Replacing the long-range repulsion in an 11-dot piece of the triangular lattice by a short-range lower bound

The dots, with one orbital each, lie on a triangular grid:

     1   2
   3   4       5
 6   7   8   9  10
          11

The 17 nearest-neighbour bonds are 1–2, 3–4, 6–7–8–9–10, 1–3, 1–4, 2–4, 3–6, 3–7, 4–7, 4–8, 5–9, 5–10, 8–11 and 9–11. The Hamiltonian is H = −t Σ hᵢⱼ + U Σ nᵢ↑nᵢ↓ + Σ Vᵢⱼnᵢnⱼ, where hᵢⱼ = Σσ (c†ᵢσ cⱼσ + h.c.) hops along a bond. Here t = 1 and U = 12, so energies are in units of t. The last sum has each pair of dots once. At r spacings apart, Vᵢⱼ is 6/r rounded to 0.01.

E₀ is the lowest energy of this finite extended Hubbard model with three electrons. How much of the repulsion can a short-range model keep, while staying below it as an operator?

Bounds are rounded outwards (lower ones down, upper ones up), and the uniform repulsion W is rounded down. Errors come from the printed numbers.

Up to one-body terms the repulsion is ½Σᵢⱼ Vᵢⱼnᵢnⱼ, with Vᵢᵢ = U. Some of its rows are:
dot 1: 12.00, 6.00, 6.00, 6.00, 2.27, 3.00, 3.46, 3.00, 2.27, 1.73, 2.00
dot 2: 6.00, 12.00, 3.46, 6.00, 3.46, 2.27, 3.00, 3.46, 3.00, 2.27, 2.27
dot 3: 6.00, 3.46, 12.00, 6.00, 2.00, 6.00, 6.00, 3.46, 2.27, 1.66, 2.27
dot 4: 6.00, 6.00, 6.00, 12.00, 3.00, 3.46, 6.00, 6.00, 3.46, 2.27, 3.00
dot 5: 2.27, 3.46, 2.00, 3.00, 12.00, 1.66, 2.27, 3.46, 6.00, 6.00, 3.00
dot 6: 3.00, 2.27, 6.00, 3.46, 1.66, 12.00, 6.00, 3.00, 2.00, 1.50, 2.27

Put xᵢ = nᵢ − ρᵢ, with ρ = (0.35, 0.25, 0.28, 0.26, 0.25, 0.42, 0.29, 0.12, 0.24, 0.47, 0.07) rounded from the density of H's numerical ground state, so that Σxᵢ = 0; all eigenvalues below are on such neutral vectors. If V − W is positive semidefinite on them, dropping ½x·(V − W)x can only lower the energy. This is Onsager's argument, and it leaves the repulsion W and a one-body potential. The simpler model's ground state, tried in the full H, also gives an upper bound. A uniform on-site W can be as large as V's least eigenvalue, 3.856, whose charge pattern is (0.16, −0.24, −0.44, 0.48, −0.01, 0.12, 0.21, −0.56, 0.30, −0.12, 0.12). With W = 3.85, the dropped term's mean in H's numerical ground state is spread over V's eigenvectors as follows.

eigenvalue v | ⟨x²⟩ along it | ½(v − 3.85)⟨x²⟩
3.856 | 0.2292 | 0.001
4.256 | 0.2787 | 0.057
4.654 | 0.2930 | 0.118
5.021 | 0.2144 | 0.126
5.842 | 0.3360 | 0.335
6.773 | 0.2818 | 0.412
7.791 | 0.1810 | 0.357
11.197 | 0.1383 | 0.508
13.458 | 0.1147 | 0.551
20.087 | 0.0306 | 0.248

A small semidefinite program then chooses, for each of two ranges, a W that is positive semidefinite on neutral vectors and makes that mean nearly least, and V − W ⪰ 0 is checked exactly after rounding. The table has each entry where some W isn't 0.

dot or pair | V | W on-site | W up to one bond
1 | 12.00 | 5.77 | 8.41
2 | 12.00 | 3.49 | 7.86
3 | 12.00 | 2.46 | 6.95
4 | 12.00 | 3.72 | 7.02
5 | 12.00 | 5.42 | 7.71
6 | 12.00 | 6.27 | 8.94
7 | 12.00 | 3.64 | 7.48
8 | 12.00 | 3.59 | 7.50
9 | 12.00 | 4.20 | 7.80
10 | 12.00 | 5.67 | 8.93
11 | 12.00 | 5.73 | 6.43
1–2 | 6.00 | 0 | 2.77
1–3 | 6.00 | 0 | 1.87
1–4 | 6.00 | 0 | 2.05
2–4 | 6.00 | 0 | 2.07
3–4 | 6.00 | 0 | 1.45
3–6 | 6.00 | 0 | 2.26
3–7 | 6.00 | 0 | 1.76
4–7 | 6.00 | 0 | 1.62
4–8 | 6.00 | 0 | 1.91
5–9 | 6.00 | 0 | 2.31
5–10 | 6.00 | 0 | 2.80
6–7 | 6.00 | 0 | 2.48
7–8 | 6.00 | 0 | 2.01
8–9 | 6.00 | 0 | 2.12
8–11 | 6.00 | 0 | 1.85
9–10 | 6.00 | 0 | 2.77
9–11 | 6.00 | 0 | 1.94

Each interacting model's energy is certified by Cholesky factorization in every spin sector, in about 0.1 s. The best determinant found gives 1.199, which is 0.377 above the last row's upper bound. Errors are measured from that bound, as shares of this correlation energy.

W | largest eigenvalue of V − W | dropped term's mean in H's state | Σ⟨nᵢ↑nᵢ↓⟩ in the simpler model | E₀ ≥ | E₀ ≤ | lower bound's error
none (Hartree) | 20.09 | 6.749 | 0.50 | −9.062 | 7.776 | 2622%
uniform on-site | 16.24 | 2.713 | 0.07 | −3.149 | 2.780 | 1053%
on-site | 15.46 | 1.957 | 0.06 | −1.974 | 2.303 | 742%
up to one bond | 6.84 | 0.560 | 0.02 | 0.126 | 1.138 | 185%
all of V | 0.00 | 0.000 | 0.02 | 0.821 | 0.822 | –

A lower bound loses the dropped mean plus whatever the simpler model gains by relaxing: in the row “uniform on-site”, 2.713 + 1.258 = 3.971. Cutting V off in the fluctuations x, while keeping the one-body potential, isn't safe. Taking U alone or U and the bonds' Vᵢⱼ as W leaves least eigenvalues of −8.14 and −8.62 in V − W, and gives energies of about 6.143 and 0.982, both above E₀.